Eight strictly correlated electrons in a dome-shaped cloud with an exponential core

In continuous three-dimensional space, eight electrons have a density ρ that is the sum of a part ∝ exp(−2r), holding 3, and a part ∝ (1 − r²/100) for r < 10, holding 5. Pairs at distance d repel with w = exp(−d/2)/d. V is the least mean repulsion of any plan, a joint distribution of the 8 positions with density ρ.

Bounds on V are rounded outwards (lower ones down, upper ones up), and percentages come from the printed numbers unless stated otherwise.

A first bound uses only ∫r²ρ = 3·3 + 5·(300/7) = 1563/7. As Σ_{i<j} d² = 8Σ|r_i|² − |Σr_i|², the mean d² of the 28 pairs is at most (2/7)·(1563/7) ≈ 63.8, and since w is falling and convex in d², V is at least 28 times w at that d²: V ≥ 0.064.

Upper bounds. The mean number N(r) within r is 1, 2, … at r = 1.01, 1.67, 2.78, 4.53, 5.87, 6.97, 8.07. Cut ρ into 1600 thin shells of equal weight, deal them into 200 equally likely configurations, optimize each one's angles and rotate it at random. Placing electrons at N(r) = t, 1 + t, 2 + t, … for 0 < t < 1 gives V ≤ 0.63817, the zigzag t, 2 − t, 2 + t, 4 − t, 4 + t, … gives 0.60164, and annealing the deal gives 0.59579 (12 s).

Lower bounds. Suppose w ≥ g = u(r) + u(r′) + Σ_{l≤L} K_l(r, r′) P_l(cos θ) at all radii and mutual angles θ, where each kernel K_l is positive semidefinite. Summed over all pairs and self-pairs, its term is a sum of squared multipole moments, which average at least those of ρ (zero for l > 0). So V ≥ 7∫ρu + ½∬ρρK₀ − ½Σ∫ρK_l(r, r). A semidefinite program finds g in 18 radial splines, and interval arithmetic checks it everywhere, lowering it slightly where needed. Gaps to the best plan are relative to its repulsion:
L | unknowns | V ≥ | gap | time | g at r = r′ = 4.5
0 | 171 | 0.41669 | 30% | 5 s | 0.00123
1 | 342 | 0.58757 | 1.4% | 7 s | 0.00529 + 0.00555 cos θ
2 | 513 | 0.59471 | 0.18% | 9 s | 0.00805 + 0.01054 cos θ + 0.00373 P₂
3 | 684 | 0.59489 | 0.15% | 13 s | 0.00818 + 0.01070 cos θ + 0.00382 P₂ + 0.00007 P₃
4 | 855 | 0.59490 | 0.15% | 14 s | 0.00818 + 0.01070 cos θ + 0.00382 P₂ + 0.00007 P₃
Terms of g under 0.000005 in size are left out.

So 0.59490 ≤ V ≤ 0.59579. What follows is uncertified. In the best plan, multipole fluctuations account for 7% of the unrounded gap (l = 0), 8% (l = 1), 13% (l = 2) and 5% (l = 3). The rest is any other l, w − g on the plan's pairs, and discretization.

The bound's derivative approximates the Kantorovich potential v = δV/δρ; a trap −v would balance the repulsion. The last three columns are averages over the best plan, for an electron at r and for the count within r:
r | N(r) | ρ | v − v(9.2) | outward force | distance to nearest neighbour | count's variance
0.46 | 0.20 | 0.38 | 0.719 | 0.20 | 1.9 | 0.16
0.76 | 0.59 | 0.21 | 0.649 | 0.27 | 1.9 | 0.24
1.2 | 1.31 | 0.090 | 0.526 | 0.28 | 1.9 | 0.21
1.8 | 2.16 | 0.029 | 0.374 | 0.22 | 2.3 | 0.33
2.6 | 2.88 | 0.0081 | 0.228 | 0.14 | 2.7 | 0.26
3.9 | 3.63 | 0.0029 | 0.100 | 0.062 | 3.7 | 0.70
5.1 | 4.39 | 0.0022 | 0.0482 | 0.029 | 5.1 | 0.37
6 | 5.12 | 0.0019 | 0.0279 | 0.018 | 5.7 | 0.10
6.9 | 5.93 | 0.0016 | 0.0151 | 0.011 | 6.2 | 0.75
7.7 | 6.68 | 0.0012 | 0.00775 | 0.0076 | 6.9 | 1.67
8.6 | 7.42 | 0.00078 | 0.00239 | 0.0047 | 7.7 | 0.94
9.2 | 7.79 | 0.00046 | 0 | 0.0034 | 8.5 | 0.35

How closely the rounded series for g follow w at r = r′ = 4.5 (rounded and not yet lowered, they can slightly exceed it):
θ | w | L = 1 | L = 2 | L = 4
15° | 0.47312 | 0.01065 | 0.02159 | 0.02201
30° | 0.13395 | 0.01010 | 0.01951 | 0.01986
45° | 0.05188 | 0.00921 | 0.01644 | 0.01669
60° | 0.02342 | 0.00807 | 0.01285 | 0.01302
75° | 0.01179 | 0.00673 | 0.00929 | 0.00940
90° | 0.00652 | 0.00529 | 0.00619 | 0.00627
105° | 0.00394 | 0.00385 | 0.00383 | 0.00391
120° | 0.00260 | 0.00252 | 0.00231 | 0.00238
150° | 0.00149 | 0.00048 | 0.00125 | 0.00128
180° | 0.00123 | −0.00026 | 0.00124 | 0.00123

Each program's dual is a relaxed pair distribution. In any plan 8 + 2⟨Σ_{i<j} P_l(cos θ)⟩ is a mean square, but these distributions need to keep it nonnegative only for l ≤ L:
l | L = 1 | L = 2 | L = 4 | plan
1 | 1.1 | 0.1 | 0.1 | 0.4
2 | −15 | 4 | 3 | 3.0
3 | 15 | −3 | 1.2 | 2.0
4 | 22 | 26 | 23 | 21
5 | −0.3 | −2.7 | 2.4 | 3
6 | 2.1 | 17 | 12 | 9

Some of the plan's configurations, as radii and angles from the outermost, with their repulsion before rounding:
9.0 at 0°, 8.7 at 92°, 8.5 at 90°, 4.0 at 170°, 2.8 at 75°, 2.6 at 74°, 1.7 at 61°, 0.35 at 148°: repulsion 0.598
9.6 at 0°, 8.1 at 80°, 7.7 at 121°, 3.9 at 75°, 3.1 at 69°, 2.9 at 159°, 1.3 at 57°, 0.55 at 112°: repulsion 0.596
7.9 at 0°, 6.7 at 155°, 6.1 at 116°, 5.7 at 94°, 4.4 at 92°, 1.9 at 73°, 1.4 at 39°, 0.70 at 170°: repulsion 0.592
7.5 at 0°, 6.8 at 159°, 6.2 at 107°, 5.5 at 92°, 4.8 at 92°, 1.9 at 77°, 1.2 at 34°, 0.83 at 170°: repulsion 0.595
7.3 at 0°, 7.0 at 155°, 6.4 at 106°, 5.2 at 92°, 5.1 at 92°, 1.7 at 75°, 1.1 at 37°, 0.95 at 170°: repulsion 0.601